Bounds on the spin states of a linear trimer of face-sharing t₂g ions with two electrons

The cluster has nine orbitals and two electrons, with model parameters in eV:
- ions A and C: orbitals a, e and e′ at ε = 0, with e and e′ raised by 0.5; U = 2, J = 0.3
- ion B: orbitals a, e and e′ at ε = −0.5, with e and e′ raised by 0.5; U = 2, J = 0.3
Each atom has Σ εᵢnᵢ + U Σ nᵢ↑nᵢ↓, plus Kanamori's (U − 5J/2)nᵢnⱼ − 2J Sᵢ·Sⱼ + J(c†ᵢ↑c†ᵢ↓cⱼ↓cⱼ↑ + h.c.) for each pair of its orbitals. The hopping −t Σσ (c†ᵢσ cⱼσ + h.c.) has t = 1 for A(a)–B(a) and B(a)–C(a); t = −0.25 for A(e)–B(e), A(e′)–B(e′), B(e)–C(e) and B(e′)–C(e′).

E(S) is this finite model's lowest energy with total spin S, measured from −0.5 eV, the rounded minimum without hopping. Which spin is lowest, and how much of the Hilbert space does a proof need?

Bounds are rounded outwards (lower ones down, upper ones up, after a tiny safety margin that can shift even round values). Unless stated otherwise, differences and percentages come from the printed numbers.

Write n(s) for an atom with n electrons and spin s. The atomic multiplets used below are
- A and C: 0(0) at 0; 1(1/2) at 0 and 0.5; 2(0) at 1.874, 2.7 and 3.426
- B: 0(0) at 0; 1(1/2) at −0.5 and 0; 2(0) at 0.874, 1.7 and 2.426

Sort the states of spin S into classes by the multiplet on each atom, merging classes that differ by a symmetry of the bond pattern. If a state's parts have lengths xₖ, then ⟨H⟩ ≥ Σ fₖxₖ² − 2Σ τₖₗxₖxₗ, where fₖ is class k's atomic energy and τₖₗ, for l < k, is the norm of the hopping between two classes. So this comparison matrix's lowest eigenvalue bounds E(S) from below. H also conserves the parity of the electron count in each of {A(a), B(a), C(a)}, {A(e), B(e), C(e)} and {A(e′), B(e′), C(e′)}, so each parity sector can have its own matrix, and E(S) is at least the least of their bounds. Numerically a lowest state lies in (even, even, even) for S = 0 and 1. There the matrix has 10 classes for S = 0 and four classes for S = 1.

class | A B C | f | τ to earlier rows, S = 0 | τ to earlier rows, S = 1 | x² at the bound, S = 0 | true weight
1 | 1(1/2) 1(1/2) 0(0) | 0 | – | – | 0.603 | 0.605
2 | 1(1/2) 0(0) 1(1/2) | 0.5 | 1.41 to 1 | 1.41 to 1 | 0.160 | 0.162
3 | 1(1/2) 1(1/2) 0(0) | 1 | – | – | 0.002 | 0.00006
4 | 0(0) 2(0) 0(0) | 1.374 | 1.92 to 1, 0.143 to 3 | no such state | 0.171 | 0.171
5 | 1(1/2) 0(0) 1(1/2) | 1.5 | 0.354 to 3 | 0.354 to 3 | 0.00002 | <10⁻⁵
6 | 0(0) 2(0) 0(0) | 2.2 | 0.500 to 3 | no such state | 0.00003 | <10⁻⁵
7 | 2(0) 0(0) 0(0) | 2.374 | 1.36 to 1, 0.101 to 3 | no such state | 0.053 | 0.052
8 | 0(0) 2(0) 0(0) | 2.926 | 0.570 to 1, 0.479 to 3 | no such state | 0.008 | 0.007
9 | 2(0) 0(0) 0(0) | 3.2 | 0.354 to 3 | no such state | <10⁻⁵ | <10⁻⁵
10 | 2(0) 0(0) 0(0) | 3.926 | 0.403 to 1, 0.339 to 3 | no such state | 0.003 | 0.003

With their entries unrounded, the matrices' lowest eigenvalues are at least −2.2431 and −1.1862. Next, keep all states below a cut in f. Alone they give an upper bound. Keeping their coupling to the rest, whose own block is replaced by floors from its comparison matrix, gives a lower bound. For S = 0 the cuts keep 11 and 39 of 45 states. The last row is a verified diagonalization, and the others took 0.1 s in all.

method | E(0) | E(1)
classes by charge alone | ≥ −2.259 | ≥ −1.845
classes by multiplet | ≥ −2.244 | ≥ −1.187
classes by multiplet and parity | ≥ −2.244 | ≥ −1.187
cut at 1 eV | [−2.244, −1.186] | [−1.187, −1.186]
cut at 3 eV | [−2.237, −2.221] | [−1.187, −1.186]
all states | [−2.2368, −2.2367] | [−1.1862, −1.1861]

For S = 0 the multiplet bound in the sector shown misses the last row's upper end by 0.0064 eV, or 0.29% of |E(0)|, which measures the gain from hopping. Making the true state's couplings between classes all negative accounts for 97% of the unrounded slack; that part is interference around loops of classes. The ground state is a singlet, and the triplet is 1050.5 to 1050.7 meV higher. Given its upper bound, the rows down to classes by charge alone already exclude the other spin shown.

With every hopping scaled, the bound by multiplet and parity and a numerical eigenvector give these brackets.

factor | E(0) | E(1) | width/|E(0)|
0.25 | [−0.33535, −0.33511] | [−0.18302, −0.18301] | 0.072%
0.5 | [−0.9227, −0.9211] | [−0.50001, −0.49999] | 0.17%
1.5 | [−3.621, −3.607] | [−1.88601, −1.88600] | 0.39%
2 | [−5.017, −4.997] | [−2.66919, −2.66918] | 0.40%